Entropy of multiple bonds with restricted valence on the square lattice

Each edge of the infinite square lattice has a bond order from 0 to 3, and the four orders at a vertex must sum to 4, 5 or 6. All such assignments have weight 1. Bound κ = lim Z^(1/N), where Z sums these weights on a rectangle of N vertices, with the outgoing edges free. The entropy per vertex is ln κ.

Bounds are rounded outwards (lower ones down, upper ones up). Gaps and percentages come from the printed numbers.

Let λₙ and μₙ be the growth factors of Z per row on an open strip and on a cylinder, with rows of n vertices. Building Z column by column instead uses a matrix S that is symmetric, because the weights are mirror symmetric. Rayleigh's principle for S, with half of a strip as trial vector, gives κ^(n−m) ≥ λₙ/λₘ for even m < n, and tr Sⁿ gives κⁿ ≤ μₙ for even n (Calkin–Wilf).

Each growth factor is the top eigenvalue of a transfer matrix T, in which a row stands for the n edges that lead to the next. Rows equivalent under spatial symmetry form one class. Entry (i, j) sums the weights of all rows of class j that can follow one of class i. Rows that are forbidden, or that nothing can follow, are left out.

With no vertices a row is one free edge, so λ₀ = 4.
Strip of 1, on 0, 1, 2, 3: T = [6 9 10 9; 9 10 9 6; 10 9 6 3; 9 6 3 1] maps (45, 47, 40, 28) to (1345, 1403, 1197, 835), so 835/28 ≤ λ₁ ≤ 1197/40. Numerically, λ₁ ≈ 29.877.
Strip of 2, on 00, 01, 02, 03, 11, 12, 13, 22, 23, 33: T = [14 34 30 20 23 46 36 26 46 23; 17 38 33 22 23 44 33 23 38 17; 15 33 30 24 18 33 27 15 24 9; 10 22 24 23 10 19 18 7 11 3; 23 46 36 20 26 46 30 23 34 14; 23 44 33 19 23 38 24 17 23 8; 18 33 27 18 15 24 16 9 11 3; 26 46 30 14 23 34 18 14 16 5; 23 38 24 11 17 23 11 8 8 2; 23 34 18 6 14 16 6 5 4 1] maps (24, 24, 19, 12, 25, 22, 15, 20, 15, 12) to (5575, 5483, 4359, 2779, 5830, 5015, 3477, 4639, 3452, 2746), so 5015/22 ≤ λ₂ ≤ 5830/25. Numerically, λ₂ ≈ 230.20.
Cylinder of 2, joined both ways round, on 00, 01, 02, 03, 11, 12, 13, 22, 23, 33: T = [6 10 6 0 9 14 8 10 14 9; 5 12 7 4 7 14 7 7 12 5; 3 7 10 7 4 7 9 3 5 2; 0 4 7 9 0 3 5 0 2 0; 9 14 8 0 10 14 6 9 10 6; 7 14 7 3 7 12 5 5 8 3; 4 7 9 5 3 5 6 2 3 1; 10 14 6 0 9 10 4 6 6 3; 7 12 5 2 5 8 3 3 4 1; 9 10 4 0 6 6 2 3 2 1] maps (21, 19, 12, 5, 22, 18, 10, 18, 13, 12) to (1388, 1255, 798, 335, 1447, 1162, 653, 1188, 847, 779), so 1162/18 ≤ μ₂ ≤ 335/5. Numerically, μ₂ ≈ 65.634.

Each eigenvalue lies between a Rayleigh quotient and the largest ratio (Tv)ᵢ/vᵢ of a positive vector (Collatz–Wielandt), and what follows uses those enclosures unrounded, or the exact values. The table takes the best m, and gives the least gap so far in ln κ over the entropy, Δ ≈ 2.04 per vertex. The time at n = 5 includes finding μ₅.
n | m | κ ≥ | κ ≤ | gap/Δ | time
1 | 0 | 7.4692 | – | – | <0.01 s
2 | 0 | 7.5862 | 8.1015 | 3.2% | <0.01 s
3 | 2 | 7.7055 | – | 2.5% | <0.01 s
4 | 2 | 7.7088 | 7.7438 | 0.22% | 0.01 s
5 | 4 | 7.7125 | – | 0.20% | 0.04 s
6 | 4 | 7.7126 | 7.7172 | 0.029% | 0.2 s
7 | 6 | 7.7128 | – | 0.028% | 0.2 s
8 | 6 | 7.71288 | 7.71364 | 0.0048% | 4 s
9 | 8 | 7.71288 | – | 0.0048% | 4 s

Parity matters here: μ₃^(1/3) = 7.619 is below κ.

Altogether 7.71288 ≤ κ ≤ 7.71364, so 2.042891 ≤ ln κ ≤ 2.042991. Averaging each vertex weight independently, like Pauling, gives κ ≈ 16 × 115/256 = 7.1875, whose logarithm lies 3.5% of Δ below the lower bound.